Critical couplings of the finite-range well −ln(r)/√r in four dimensions, from Birman–Schwinger traces

In the continuum in four dimensions, H = −∇² − g v(r) (ħ = 1, mass ½), with v(r) = −ln(r)/√r for r < 1 and v = 0 beyond. Bound states with ℓ = 0 appear at couplings g₁ < g₂ < …. Bound the first two from the sums Tₙ = Σⱼ gⱼ⁻ⁿ, then repeat for ℓ = 1 and for ℓ = 2.

Bounds are rounded outwards (lower ones down, upper ones up). Percentages come from the printed numbers.

At zero energy the radial function is f, with f″ + 3f′/r = −g v f and f(0) = 1. It joins 1/r² at r = 1 when the Jost function D(g) = f(1) + f′(1)/2 vanishes. In f = Σ(−g)ⁿfₙ, with f₀ = 1, the step from v fₙ to fₙ₊₁ turns r^p into r^(p+2)/((p + 2)(p + 4)). Logarithms follow by differentiating in p. With D = Σ(−g)ⁿdₙ, so that dₙ₊₁ = ∫₀¹ r v fₙ dr/2:

v f₀ = −ln(r)/√r
f₁ = 80r^(3/2)/441 − 4r^(3/2) ln(r)/21
d₁ = 2/9 ≈ 0.2222222
v f₁ = −80r ln(r)/441 + 4r ln²(r)/21
f₂ = 5944r³/496125 − 848r³ ln(r)/33075 + 4r³ ln²(r)/315
d₂ = 40/3969 + 4/567 = 68/3969 ≈ 0.01713278
d₃ = 2992/4465125, d₄ ≈ 0.00001581889, d₅ ≈ 2.495924×10⁻⁷, d₆ ≈ 2.815622×10⁻⁹

Decimals are shown rounded, and later steps use unrounded values. D is the determinant Π(1 − g/gⱼ) of a positive kernel, so T₁ = d₁, T₂ = d₁T₁ − 2d₂, and so on by Newton's identities:

T₂ = 4/81 − 136/3969 = 20/1323 ≈ 0.01511716
T₃ = 40/11907 − 136/35721 + 2992/1488375 = 6976/4465125 ≈ 0.001562330
T₄ ≈ 0.0003471845 − 0.0002589989 + 0.0001489071 − 0.00006327556 ≈ 0.0001738171
T₅ ≈ 0.00001972136, T₆ ≈ 2.250878×10⁻⁶

Positivity means Tₙ^(−1/n) < g₁ < Tₙ₋₁/Tₙ. By Bonferroni's inequalities, the first zero of D cut off at order n is a lower bound for odd n and an upper one for even n. A validated node count gives 8.73721 < g₁ < 8.73722, and brackets give each printed bound's relative error, from the middle of that interval.

n | Tₙ^(−1/n) | Tₙ₋₁/Tₙ | zero at order n
1 | 4.50 (48%) | none | 4.50 (48%)
2 | 8.13 (6.9%) | 14.70 (68%) | none
3 | 8.61 (1.5%) | 9.68 (11%) | 7.68 (12%)
4 | 8.709 (0.32%) | 8.99 (2.9%) | 9.11 (4.3%)
5 | 8.7299 (0.084%) | 8.814 (0.88%) | 8.709 (0.32%)
6 | 8.7352 (0.023%) | 8.762 (0.28%) | 8.7394 (0.025%)

Four traces also define a 2×2 Ritz problem, (T₁ − gT₂)(T₃ − gT₄) = (T₂ − gT₃)², or g² − 80.36641g + 635.3903 = 0. Its roots G₁ ≈ 8.8894 and G₂ ≈ 71.477 give g₁ ≤ 8.89, 1.7 times closer than T₃/T₄, and g₂ ≤ 71.5. Taking G₂⁻⁴ ≈ 3.83×10⁻⁸ out of T₄ raises that trace's bound from 8.70917 to g₁ ≥ 8.70965, which removes 1.7% of its error. Taking G₁⁻² ≈ 0.012655 out of T₂ gives g₂ ≥ 20.1, which is 24% below the node count's g₂ ≈ 26.308.

For ℓ = 1, the divisor is (p + 2)(p + 6) and D = f(1) + f′(1)/4:
v f₀ = −ln(r)/√r
f₁ = 112r^(3/2)/1089 − 4r^(3/2) ln(r)/33
d₁ = 1/9 ≈ 0.1111111
v f₁ = −112r ln(r)/1089 + 4r ln²(r)/33
f₂ = 14792r³/3361743 − 1664r³ ln(r)/160083 + 4r³ ln²(r)/693
d₂ = 28/9801 + 2/891 = 50/9801 ≈ 0.005101520
d₃ = 1336/10085229, d₄ ≈ 2.234149×10⁻⁶
T₂ = 1/81 − 100/9801 = 7/3267 ≈ 0.002142639
T₃ = 7/29403 − 50/88209 + 1336/3361743 = 2077/30255687 ≈ 0.00006864825
T₄ ≈ 7.6275835×10⁻⁶ − 0.0000109307137 + 0.0000147189959 − 8.9365969×10⁻⁶ ≈ 2.479269×10⁻⁶
Then g² − 214.1213g + 5064.564 = 0, so 25.20 ≤ g₁ ≤ 27.1 and, from T₃, 37.9 ≤ g₂ ≤ 188.

For ℓ = 2, the divisor is (p + 2)(p + 8) and D = f(1) + f′(1)/6:
v f₀ = −ln(r)/√r
f₁ = 16r^(3/2)/225 − 4r^(3/2) ln(r)/45
d₁ = 2/27 ≈ 0.07407407
v f₁ = −16r ln(r)/225 + 4r ln²(r)/45
f₂ = 1096r³/492075 − 304r³ ln(r)/54675 + 4r³ ln²(r)/1215
d₂ = 8/6075 + 4/3645 = 44/18225 ≈ 0.002414266
d₃ = 5584/119574225, d₄ ≈ 6.091959×10⁻⁷
T₂ = 4/729 − 88/18225 = 4/6075 ≈ 0.0006584362
T₃ = 8/164025 − 88/492075 + 5584/39858075 = 16/1594323 ≈ 0.00001003561
T₄ ≈ 7.433783×10⁻⁷ − 1.5896402×10⁻⁶ + 3.4591872×10⁻⁶ − 2.4367835×10⁻⁶ ≈ 1.761418×10⁻⁷
Then g² − 421.8698g + 20297.75 = 0, so 48.8 ≤ g₁ ≤ 55.4 and, from T₃, 62.2 ≤ g₂ ≤ 367.

In these two cases node counts give g₁ ≈ 25.612 and 50.539, and g₂ ≈ 52.155 and 85.965, so g₂/g₁ goes from 3.01 to 2.04 and 1.70. Bargmann's 1/T₁ now falls short of g₁ by 65% and 73%, and T₂^(−1/2) by 16% and 23%. These intervals don't order the second ℓ = 0 level and the first ℓ = 2 level, which the node count puts at g ≈ 26.308 and 50.539.